Local energies for the Bose–Hubbard model on a graph of six sites and nine bonds

The bonds ⟨ij⟩ are 1–2, 1–3, 2–3, 2–4, 2–5, 2–6, 3–4, 3–5, 3–6. N bosons have H = −Σ t(bᵢ†bⱼ + bⱼ†bᵢ) + Σ U nᵢ(nᵢ − 1)/2. Enclose the lowest eigenvalue E₀ for
  (a) N = 3; t = 3; U = −1 on sites 2, 3 and 2 elsewhere
  (b) N = 3; t = 1; U = 8
  (c) N = 3; t = 1; U = 12

Bounds are rounded outwards (lower ones down, upper ones up). Percentages come from the rounded numbers as printed.

(a) Use the symmetric wavefunction ψ of the N positions, labelled by the sites' occupations. A hop from a site with n bosons then carries a factor n. No off-diagonal element is positive, so by Perron–Frobenius some ground state is nonnegative and has every symmetry. Up to the site permutations (1 4 5 6), (1 4) and (2 3), the amplitudes (with their weights) are ψ₁ on 300000 (4), ψ₂ on 210000 (24), ψ₃ on 200100 (36), ψ₄ on 120000 (24), ψ₅ on 111000 (24), ψ₆ on 110100 (72), ψ₇ on 100110 (24), ψ₈ on 030000 (2), ψ₉ on 021000 (6). The weight w counts the configurations that share an amplitude, times N!/Π nᵢ!. H is symmetric for the squared norm Σ wψ², and ⟨H⟩ = Σ wψ(Hψ)/Σ wψ². On the amplitudes, H acts as
  (Hψ)₁ = 6ψ₁ − 18ψ₂
  (Hψ)₂ = −3ψ₁ − ψ₂ − 9ψ₃ − 6ψ₄ − 6ψ₅
  (Hψ)₃ = −6ψ₂ + 2ψ₃ − 12ψ₆
  (Hψ)₄ = −6ψ₂ − ψ₄ − 6ψ₅ − 18ψ₆ − 3ψ₈ − 3ψ₉
  (Hψ)₅ = −6ψ₂ − 6ψ₄ − 18ψ₆ − 6ψ₉
  (Hψ)₆ = −6ψ₃ − 6ψ₄ − 6ψ₅ − 3ψ₆ − 6ψ₇
  (Hψ)₇ = −18ψ₆
  (Hψ)₈ = −36ψ₄ − 3ψ₈ − 9ψ₉
  (Hψ)₉ = −12ψ₄ − 24ψ₅ − 3ψ₈ − 7ψ₉
The row sums are −12, −25, −16, −37, −36, −27, −18, −48, −46, so E₀ ≥ −48 (Gershgorin).

For any positive ψ, the lowest level is a weighted average of the entry-by-entry ratios Hψ/ψ, as the overlap of ψ with that nonnegative ground state shows. So the least ratio is a lower bound (Barta), while ⟨H⟩ is an upper bound. ψ = (1, 2, 2, 3, 3, 2, 2, 5, 5) gives Hψ = (−30, −59, −32, −99, −96, −66, −36, −168, −158), with ratios −30, −29.5, −16, −33, −32, −33, −18, −33.6, −31.6. The least gives E₀ ≥ −168/5 = −33.6, and ⟨H⟩ = (−120 − 2832 − 2304 − 7128 − 6912 − 9504 − 1728 − 1680 − 4740)/(4 + 96 + 144 + 216 + 216 + 288 + 96 + 50 + 150) = −3079/105 ≤ −29.3238.

ψ = (3, 5, 3, 9, 9, 5, 3, 16, 15) gives Hψ = (−72, −149, −84, −276, −264, −159, −90, −507, −477), with ratios of about −24, −29.8, −28, −30.67, −29.33, −31.8, −30, −31.69, −31.8. The least gives E₀ ≥ −159/5 = −31.8, and ⟨H⟩ = (−864 − 17880 − 9072 − 59616 − 57024 − 57240 − 6480 − 16224 − 42930)/(36 + 600 + 324 + 1944 + 1944 + 1800 + 216 + 512 + 1350) ≤ −30.6360.

Hence −31.8 ≤ E₀ ≤ −30.6360, a gap of 4.2% of the trial energy's depth below the best unsymmetrized configuration (at −3). Numerically (uncertified) E₀ ≈ −30.6795, so the lower bound has 96% of the slack.

(b) Now
  (Hψ)₁ = 24ψ₁ − 6ψ₂
  (Hψ)₂ = −ψ₁ + 7ψ₂ − 3ψ₃ − 2ψ₄ − 2ψ₅
  (Hψ)₃ = −2ψ₂ + 8ψ₃ − 4ψ₆
  (Hψ)₄ = −2ψ₂ + 8ψ₄ − 2ψ₅ − 6ψ₆ − ψ₈ − ψ₉
  (Hψ)₅ = −2ψ₂ − 2ψ₄ − 6ψ₆ − 2ψ₉
  (Hψ)₆ = −2ψ₃ − 2ψ₄ − 2ψ₅ − ψ₆ − 2ψ₇
  (Hψ)₇ = −6ψ₆
  (Hψ)₈ = −12ψ₄ + 24ψ₈ − 3ψ₉
  (Hψ)₉ = −4ψ₄ − 8ψ₅ − ψ₈ + 6ψ₉
The row sums are 18, −1, 2, −4, −12, −9, −6, 9, −7, so E₀ ≥ −12.

ψ = (1, 2, 2, 3, 6, 4, 3, 2, 5) gives Hψ = (12, −11, −4, −23, −44, −32, −24, −3, −32), with ratios of about 12, −5.5, −2, −7.67, −7.33, −8, −8, −1.5, −6.4. The least gives E₀ ≥ −8, and ⟨H⟩ = (48 − 528 − 288 − 1656 − 6336 − 9216 − 1728 − 12 − 960)/(4 + 96 + 144 + 216 + 864 + 1152 + 216 + 8 + 150) = −3446/475 ≤ −7.2547.

ψ = (1, 5, 4, 10, 18, 13, 11, 6, 14) gives Hψ = (−6, −34, −30, −64, −136, −99, −78, −18, −106), with ratios of about −6, −6.8, −7.5, −6.4, −7.56, −7.62, −7.09, −3, −7.57. The least gives E₀ ≥ −99/13 ≥ −7.6154, and ⟨H⟩ = (−24 − 4080 − 4320 − 15360 − 58752 − 92664 − 20592 − 216 − 8904)/(4 + 600 + 576 + 2400 + 7776 + 12168 + 2904 + 72 + 1176) ≤ −7.4039.

Hence −7.6154 ≤ E₀ ≤ −7.4039, a gap of 2.9% of the trial energy's depth below the best unsymmetrized configuration (at 0). Numerically E₀ ≈ −7.4154, so the lower bound has 95% of the slack.

(c) Now
  (Hψ)₁ = 36ψ₁ − 6ψ₂
  (Hψ)₂ = −ψ₁ + 11ψ₂ − 3ψ₃ − 2ψ₄ − 2ψ₅
  (Hψ)₃ = −2ψ₂ + 12ψ₃ − 4ψ₆
  (Hψ)₄ = −2ψ₂ + 12ψ₄ − 2ψ₅ − 6ψ₆ − ψ₈ − ψ₉
  (Hψ)₅ = −2ψ₂ − 2ψ₄ − 6ψ₆ − 2ψ₉
  (Hψ)₆ = −2ψ₃ − 2ψ₄ − 2ψ₅ − ψ₆ − 2ψ₇
  (Hψ)₇ = −6ψ₆
  (Hψ)₈ = −12ψ₄ + 36ψ₈ − 3ψ₉
  (Hψ)₉ = −4ψ₄ − 8ψ₅ − ψ₈ + 10ψ₉
The row sums are 30, 3, 6, 0, −12, −9, −6, 21, −3, so E₀ ≥ −12.

ψ = (1, 1, 1, 2, 4, 3, 3, 1, 3) gives Hψ = (30, −5, −2, −8, −30, −23, −18, 3, −11), with ratios of about 30, −5, −2, −4, −7.5, −7.67, −6, 3, −3.67. The least gives E₀ ≥ −23/3 ≥ −7.6667, and ⟨H⟩ = (120 − 120 − 72 − 384 − 2880 − 4968 − 1296 + 6 − 198)/(4 + 24 + 36 + 96 + 384 + 648 + 216 + 2 + 54) = −408/61 ≤ −6.6885.

ψ = (1, 4, 4, 7, 17, 13, 11, 3, 10) gives Hψ = (12, −17, −12, −49, −120, −91, −78, −6, −67), with ratios of about 12, −4.25, −3, −7, −7.06, −7, −7.09, −2, −6.7. The least gives E₀ ≥ −78/11 ≥ −7.0910, and ⟨H⟩ = (48 − 1632 − 1728 − 8232 − 48960 − 85176 − 20592 − 36 − 4020)/(4 + 384 + 576 + 1176 + 6936 + 12168 + 2904 + 18 + 600) ≤ −6.8774.

Hence −7.0910 ≤ E₀ ≤ −6.8774, a gap of 3.1% of the trial energy's depth below the best unsymmetrized configuration (at 0). Numerically E₀ ≈ −6.9090, so the lower bound has 85% of the slack.